Ranking 5 shapes of H₅⁴⁺

Shape I: Sites 1–5 are fixed in the xy plane at (0,0), (0,2), (1,1), (3,1) and (5,1), with x in units of 0.55 and y in units of 0.55√3.
Shape II: Sites 1–5 are fixed at (0,0,1), (1,1,0), (1,3,0), (2,2,1) and (3,3,2), in units of 1.1/√3.
Shape III: Sites 1–5 are fixed at (0,0,0), (1,1,0), (1,2,1), (2,1,1) and (3,2,1), in units of 1.1/√2.
Shape IV: Sites 1–5 are fixed at (0,0,0), (0,1,1), (1,1,0), (2,1,1) and (3,2,1), in units of 1.1/√2.
Shape V: Sites 1–5 are fixed at (0,1,0), (0,1,2), (1,1,1), (2,0,1) and (2,2,1), in units of 1.1/√2.
Each site holds a proton. An electron in ℝ³ has H = −½Δ − Σ Zᵢ/rᵢ in atomic units, Zᵢ being the 5 charges and rᵢ its distances to them. How do I, II, III, IV and V rank by the ground energy E, and by E + U with the nuclear repulsion U?

Bounds are rounded outwards (lower ones down, upper ones up). Differences and the percentage come from the printed bounds.

First, each one's point group, its repulsion, and the upper bound from an atomic orbital exp(−Zᵢrᵢ) on the best site:
I (C₂v): U = 4/1.1 + 3/√3.63 + 1/2.2 + 2/√8.47 is in [6.3527, 6.3528]. Site 3 feels the potential 3/1.1 + 1/2.2 ≈ 3.18, and gives E ≤ −3.02.
II (C₁): U = 4/1.1 + 1/√(4.84/3) + 2/√(9.68/3) + 1/√(13.31/3) + 1/2.2 + 1/√(22.99/3) is in [6.8276, 6.8277]. Site 4 feels the potential 3/1.1 + 1/1.80 ≈ 3.28, and gives E ≤ −3.10.
III (C₁): U = 5/1.1 + 1/√2.42 + 3/√3.63 + 1/√8.47 is in [7.1064, 7.1065]. Site 2 feels the potential 3/1.1 + 1/1.91 ≈ 3.25, and gives E ≤ −3.08.
IV (C₁): U = 5/1.1 + 1/√2.42 + 2/√3.63 + 1/√6.05 + 1/√8.47 is in [6.9881, 6.9882]. Site 3 feels the potential 3/1.1 + 1/1.91 ≈ 3.25, and gives E ≤ −3.08.
V (D₂d): U = 4/1.1 + 2/√2.42 + 4/√3.63 is in [7.0214, 7.0215]. Site 3 feels the potential 4/1.1 ≈ 3.64, and gives E ≤ −3.29.

By Lieb's monotonicity theorem, E can't fall if none of the 10 distances shrinks.
E(III) ≤ E(I): sending III's sites 1–5 to I's 1, 3, 2, 4, 5 stretches R₂₅ from 1.91 to 2.2, R₃₄ from 1.1 to 1.91 and R₃₅ from 1.56 to 2.91.
E(IV) ≤ E(I): going from one to the other stretches R₁₂ from 1.1 to 1.91, R₂₄ from 1.56 to 1.91, R₂₅ from 2.46 to 2.91 and R₃₅ from 1.91 to 2.2.

Write E = −k²/2. Relative to −½Δ + k²/2, each k/rᵢ has the eigenvalue 1/n on the nth shell of Sturmians (hydrogen orbitals with exponent k) about its site. Raising these to 1/(N+1) past shell N can only strengthen the attraction, and dropping them only weaken it, so finite matrices enclose E (Birman–Schwinger). The table has these enclosures, and how many of the 10 pairs they order.
N | I | II | III | IV | V | by E | by E+U | time
2 | [−3.75, −2.59] | [−3.90, −2.85] | [−4.00, −2.99] | [−3.95, −2.90] | [−3.95, −2.99] | 0 | 0 | 60 ms
4 | [−3.49, −3.35] | [−3.688, −3.595] | [−3.803, −3.713] | [−3.73, −3.60] | [−3.809, −3.759] | 7 | 7 | 0.1 s
6 | [−3.464, −3.435] | [−3.673, −3.652] | [−3.789, −3.768] | [−3.703, −3.676] | [−3.798, −3.782] | 9 | 10 | 0.4 s
9 | [−3.4573, −3.4493] | [−3.6683, −3.6614] | [−3.7841, −3.7774] | [−3.6972, −3.6899] | [−3.7939, −3.7881] | 10 | 10 | 4.0 s

With the best bounds above, the differences in E are III − V in [0.004, 0.017], IV − III in [0.080, 0.095], II − IV in [0.021, 0.036] and I − II in [0.204, 0.219]. So V < III < IV < II < I. The widest enclosure is 2.4% of the least difference between V and I, 0.3308. Despite a smaller U, V binds the electron better than III. The single orbitals wrongly put II below III and II below IV. The differences in E + U are II − I in [0.255, 0.271], V − II in [0.061, 0.075], IV − V in [0.057, 0.071] and III − IV in [0.024, 0.039]. So I < II < V < IV < III. V beats IV although its nuclei repel more.